Is Seidl's plan optimal for three electrons with a softened Coulomb repulsion?

On a continuous line, the unit cells from x = 0 to 6 have constant densities ρ = A 0.45, B 0.9, C 0.95, D 0.4, E 0.2, F 0.1. Pairs at distance d repel with w = 1/√(d² + 12.25). V is the least mean repulsion of any plan, a joint distribution of the 3 positions with density ρ.

Bounds on V are rounded outwards (lower ones down, upper ones up), and percentages come from the printed numbers. Numbers after “at least” are rounded down, and those after “within” up, as is the constant κ.

With ∫xρ = 6.8 and ∫x²ρ = 20.30, the mean d² of a pair is at most (20.30 − 46.24/3) ≈ 4.89, which would need a fixed centre of mass. As w is falling and convex in d², V ≥ 0.724.

The running totals of ρ are 0.45, 1.35, 2.3, 2.7, 2.9, 3. Seidl's plan puts particles where they reach t, t + 1 and t + 2, for t uniform in (0, 1), moving linearly through
t | positions | repulsion, at the unrounded positions
0 | 0, 1.61, 2.68 | 0.759
0.3 | 0.67, 1.94, 3 | 0.780
0.35 | 0.78, 2, 3.13 | 0.779
0.45 | 1, 2.11, 3.38 | 0.777
0.7 | 1.28, 2.37, 4 | 0.757
0.9 | 1.5, 2.58, 5 | 0.710
1 | 1.61, 2.68, 6 | 0.659
Integrating over t gives V ≤ 0.7546882. The plan would be optimal if w were convex in d, but w is concave below d ≈ 2.47. The tangent at d = 4.46 stays under w down to 0, and using it on that stretch makes w convex and gives V ≥ 0.7215597. The two differ because neighbours come within 1.06.

A plan on cell centres becomes a continuous one, with the same distances, when all particles slide together across their cells. This one gives V ≤ 0.7534:
probability | cells | d | repulsion, rounded
0.1 | ACC | 2, 2, 0 | 0.24807 + 0.24807 + 0.28571 = 0.78185
0.35 | ACD | 2, 3, 1 | 0.24807 + 0.21693 + 0.27472 = 0.73972
0.05 | BBD | 0, 2, 2 | 0.28571 + 0.24807 + 0.24807 = 0.78185
0.2 | BBE | 0, 3, 3 | 0.28571 + 0.21693 + 0.21693 = 0.71957
0.1 | BBF | 0, 4, 4 | 0.28571 + 0.18814 + 0.18814 = 0.66199
0.2 | BCC | 1, 1, 0 | 0.27472 + 0.27472 + 0.28571 = 0.83515

For a lower bound, take any plan and round each coordinate up or down at random, independently and without bias, to a mesh of spacing h. That adds a variance of h²/6 on average, so if w″ ≤ κ the repulsion rises by at most κh²/6 for each pair, or κh²/2 in all. Here w″ peaks at d² = 18.375, and κ = 0.00473 suffices. Whatever the plan, each cell's weight goes equally to its ends, giving node occupations m. So for any potential u on the nodes, the rounded plan costs at least the mesh bound, Σmu + min(repulsion − Σu), minimized over all their configurations. For h = 1, with an optimal u rounded:
x = 0, 1, 2, 3, 4, 5, 6: m = 0.225, 0.675, 0.925, 0.675, 0.3, 0.15, 0.05; u = 0.0979, 0.1557, 0.1933, 0.1732, 0.1154, 0.0554, 0
Rounded down, Σmu is 0.46576 and the minimum is 0.27527, with particles at 0, 3 and 3.

Finer meshes, with upper bounds from sliding plans across cells of side h (the best of which stands for V in gap/V), give
h | nodes | mesh bound | κh²/2, rounded up | V ≥ | V ≤ | gap/V | time
1 | 7 | 0.7410 | 0.0024 | 0.7386 | 0.7534 | 2.0% | 0.01 s
1/2 | 13 | 0.7456 | 0.0006 | 0.7450 | 0.7490 | 0.54% | 0.01 s
1/4 | 25 | 0.74689 | 0.00015 | 0.74674 | 0.74769 | 0.13% | 0.02 s
1/8 | 49 | 0.747171 | 0.000037 | 0.747134 | 0.747373 | 0.032% | 0.04 s
1/16 | 97 | 0.747253 | 0.000010 | 0.747243 | 0.747304 | 0.0082% | 0.1 s
1/32 | 193 | 0.7472729 | 0.0000024 | 0.7472705 | 0.7472854 | 0.0020% | 0.8 s

In the finest mesh plan, particles can coincide, and the centre of mass has variance 0.11, against 0.29 in Seidl's. A particle's mean distance to its nearest neighbour, by its cell, is (uncertified)
cell | A | B | C | D | E | F
Seidl's plan | 1.36 | 1.08 | 1.09 | 1.34 | 2.03 | 2.87
mesh plan | 1.95 | 0.52 | 0.55 | 1.34 | 2.73 | 3.71

The best of these bounds are 0.7472705 ≤ V ≤ 0.7472854, so Seidl's plan is too high by at least 0.99%. Changing the range in w = 1/√(d² + s), and taking the better of the mesh h = 1/16 and the bounds from Seidl's plan:
s | V ≥ | V ≤ | Seidl's plan | which is
1 | 1.55421 | 1.55456 | 1.55456 | within 0.023%, but not proved optimal
4 | 1.11378 | 1.11398 | 1.12118 | too high by at least 0.64%
30.25 | 0.51079 | 0.51082 | 0.51426 | too high by at least 0.67%
110.25 | 0.27989 | 0.27991 | 0.28074 | too high by at least 0.29%